A sum of squares for three coupled anharmonic coordinates

A particle in three dimensions has H = −∇² + V with V = 2x⁴ + x²y²/2 + y²z²/2 + y²/2 + z²/4 (ħ²/2m = 1). E₀ is its lowest energy. Enclose E₀ between a sum of squares and a Gaussian.

Bounds are rounded outwards (lower ones down, upper ones up). Gaps and percentages come from the rounded numbers as printed.

For any real vector field W, H = ΣAᵢ†Aᵢ + U with Aᵢ = ∂ᵢ + Wᵢ and U = V + div W − |W|². So E₀ ≥ min U.

W = (x/2, y/2, z/2) has div W = 3/2 and |W|² = x²/4 + y²/4 + z²/4, so
  U = 2x⁴ + x²y²/2 + y²z²/2 − x²/4 + y²/4 + 3/2
    = 2(x² − 1/16)² + x²y²/2 + y²z²/2 + y²/4 + 191/128
and E₀ ≥ 191/128 > 1.49.

W = (4x/3, 2y/3, z/2) has div W = 5/2 and |W|² = 16x²/9 + 4y²/9 + z²/4, so
  U = 2x⁴ + x²y²/2 + y²z²/2 − 16x²/9 + y²/18 + 5/2
    = 2(x² − 4/9)² + x²y²/2 + y²z²/2 + y²/18 + 341/162
and E₀ ≥ 341/162 > 2.10.

Upper bound. Let ψ² be Gaussian with variances (α, β, δ) and mean 0, so that its kinetic energy is 1/(4α) + 1/(4β) + 1/(4δ). Here ⟨V⟩ = 6α² + αβ/2 + βδ/2 + β/2 + δ/4. With α = 1/4, β = 1/2 and δ = 3/4, E₀ ≤ (1 + 1/2 + 1/3) + (3/8 + 1/16 + 3/16 + 1/4 + 3/16) = 139/48 < 2.90.

So 2.10 ≤ E₀ ≤ 2.90, a gap of 28% of the zero-point energy. Numerically (uncertified) E₀ ≈ 2.847. On the same scale the lower bounds 1.49 and 2.10 miss it by 48% and 26%, and the upper by 1.9%.